A quantum dot of twelve unit cubes in three layers

Layer 1:
· · A · ·
· B · · ·
C · · · ·

Layer 2:
· · D E F
G H I · ·
J · · · ·

Layer 3:
· K L · ·
· · · · ·
· · · · ·

Layers are stacked along z, with x to the right and y up the page. Bound the lowest eigenvalue λ of the continuum −∇² in the union of A to L, with ψ = 0 on its surface. How much does λ rise when one cube is removed?

Bounds, including those on each rise, are rounded outwards (lower ones down, upper ones up). Gaps and rises come from the printed bounds.

Enlarging the dot lowers λ, so the enclosing 5×3×3 box gives λ ≥ π²(1/25 + 1/9 + 1/9) ≥ 2.588. The ball of the same volume 12, with a radius just under 1.4203, lies lower too (Faber–Krahn), so λ ≥ π²/1.4203² ≥ 4.892. Along a wall-to-wall chord of length ℓ, the kinetic energy is at least π²/ℓ² per unit probability. Summed over the axis-parallel chords through a point, 1/ℓ² is 1/9 + 1/9 + 1/4 = 17/36 in D; 1/9 + 1/4 + 1 = 49/36 in G, H, I and L; 1/4 + 1/4 + 1 = 3/2 in J; 1/9 + 1 + 1 = 19/9 in A, E and F; 1/4 + 1 + 1 = 9/4 in B, C and K. So λ ≥ 17π²/36 ≥ 4.660.

A plane section, which costs at least its own lowest level (certified separately), can replace two of the chords. Each cube then pays for its section and for the chord normal to it.

normal | sections and their lower bounds | a cheapest cube | λ ≥
x | ADIL 8.10; CGJ 9.58; BH 12.33; E, F, K 19.73 | D: 8.10 + π²/9 | 9.19
y | ADEFKL 7.62; BGHI 8.10; CJ 12.33 | D: 7.62 + π²/4 | 10.08
z | DEFGHIJ 8.38; KL 12.33; A, B, C 19.73 | D: 8.38 + π²/9 | 9.47

The inscribed 1×1×3 box ADL gives λ ≤ 19π²/9 ≤ 20.84. A better trial state mixes the normalized ground states of four boxes, each extended by zero: u₁ on ADL (1×1×3, level 20.84), u₂ on DEF (3×1×1, level 20.84), u₃ on DI (1×2×1, level 22.21) and u₄ on KL (2×1×1, level 22.21). Where they overlap, (∫uᵢuⱼ, ∫∇uᵢ·∇uⱼ) is (0.256, 3.10) for u₁u₂; (0.429, 5.78) for u₁u₃; (0.214, 2.89) for u₁u₄ and u₂u₃. These are rounded to the safe side, and ψ = 10u₁ + 8u₂ + 7u₃ + 2u₄ has ∫ψ² ≥ 350.548 and ∫|∇ψ|² ≤ 6339.37, so λ ≤ 18.09.

Hersch's method gives each shared face its own number p, and adds p∫ψ² over that face to the energy on one side and −p∫ψ² on the other, which changes nothing in total. Each cube then separates into intervals with these Robin coefficients at their ends (∞ at walls), and λ is at least the lowest cube's level. The table gives each interval's two coefficients and its ground state, with rounded constants and coordinates measured within the cube, and adds up the exact levels, each rounded down.

cube | x ends: ground state | y | z | level ≥
A | (∞, ∞): sin(πx) | (∞, ∞): sin(πy) | (∞, −2.5): sinh(2.46z) | 9.86 + 9.86 − 6.08 = 13.64
B | (∞, ∞): sin(πx) | (∞, ∞): sin(πy) | (∞, −2.5): sinh(2.46z) | 9.86 + 9.86 − 6.08 = 13.64
C | (∞, ∞): sin(πx) | (∞, ∞): sin(πy) | (∞, −2.5): sinh(2.46z) | 9.86 + 9.86 − 6.08 = 13.64
D | (∞, 2.5): sin(2.38x) | (1.4, ∞): sin(2.15(1−y)) | (2.5, 1.6): cos(1.72z − 0.97) | 5.66 + 4.61 + 2.95 = 13.22
E | (−2.5, 2.5): exp(−2.5x) | (∞, ∞): sin(πy) | (∞, ∞): sin(πz) | −6.25 + 9.86 + 9.86 = 13.47
F | (−2.5, ∞): sinh(2.46(1−x)) | (∞, ∞): sin(πy) | (∞, ∞): sin(πz) | −6.08 + 9.86 + 9.86 = 13.64
G | (∞, −1.4): sinh(1.14x) | (1.6, ∞): sin(2.20(1−y)) | (∞, ∞): sin(πz) | −1.31 + 4.83 + 9.86 = 13.38
H | (1.4, −1.5): cosh(1.51x + 1.7) | (∞, ∞): sin(πy) | (2.5, ∞): sin(2.38(1−z)) | −2.27 + 9.86 + 5.66 = 13.25
I | (1.5, ∞): sin(2.17(1−x)) | (∞, −1.4): sinh(1.14y) | (∞, ∞): sin(πz) | 4.72 − 1.31 + 9.86 = 13.27
J | (∞, ∞): sin(πx) | (∞, −1.6): sinh(1.43y) | (2.5, ∞): sin(2.38(1−z)) | 9.86 − 2.04 + 5.66 = 13.48
K | (∞, −2.5): sinh(2.46x) | (∞, ∞): sin(πy) | (∞, ∞): sin(πz) | −6.08 + 9.86 + 9.86 = 13.64
L | (2.5, ∞): sin(2.38(1−x)) | (∞, ∞): sin(πy) | (−1.6, ∞): sinh(1.43(1−z)) | 5.66 + 9.86 − 2.04 = 13.48

Hence λ ≥ 13.22, set by D, which beats the planes' 10.08. Subdividing tightens this. Each row below uses the optimal p on its grid for the lower bound, and Rayleigh–Ritz with piecewise triquadratic functions for the upper one. Graded parts grow as 1:3:5 from both ends.

parts per side | numbers p | functions | lower | upper | gap/upper | time
1 | 11 | 23 | 13.32 | 15.78 | 16% | 10 ms
2 equal | 188 | 423 | 13.93 | 15.45 | 9.8% | 50 ms
4 equal | 1904 | 4655 | 14.54 | 15.28 | 4.8% | 0.5 s
4 graded | 1904 | 4655 | 14.74 | 15.23 | 3.2% | 0.5 s
6 graded | 6876 | 17303 | 14.94 | 15.20 | 1.7% | 2.6 s

Removing a cube can only raise λ. The same method encloses the new level, here for seven of the cubes, favouring the well-occupied ones, beside the (uncertified) probability that each held before. Rises are measured from [14.94, 15.20].

removed | probability | lower | upper | rise
B | 0.3% | 14.79 | 15.27 | at most 2.3%
D, which cuts off A, EF and KL | 62% | 17.10 | 17.45 | 12% to 17%
E, which cuts off F | 7.7% | 16.35 | 16.78 | 7.5% to 13%
F | <0.1% | 14.76 | 15.25 | at most 2.1%
H, which cuts off B and CGJ | 2.8% | 15.06 | 15.49 | at most 3.7%
I, which cuts off BCGHJ | 14% | 17.33 | 17.61 | 14% to 18%
L, which cuts off K | 8.3% | 16.06 | 16.52 | 5.6% to 11%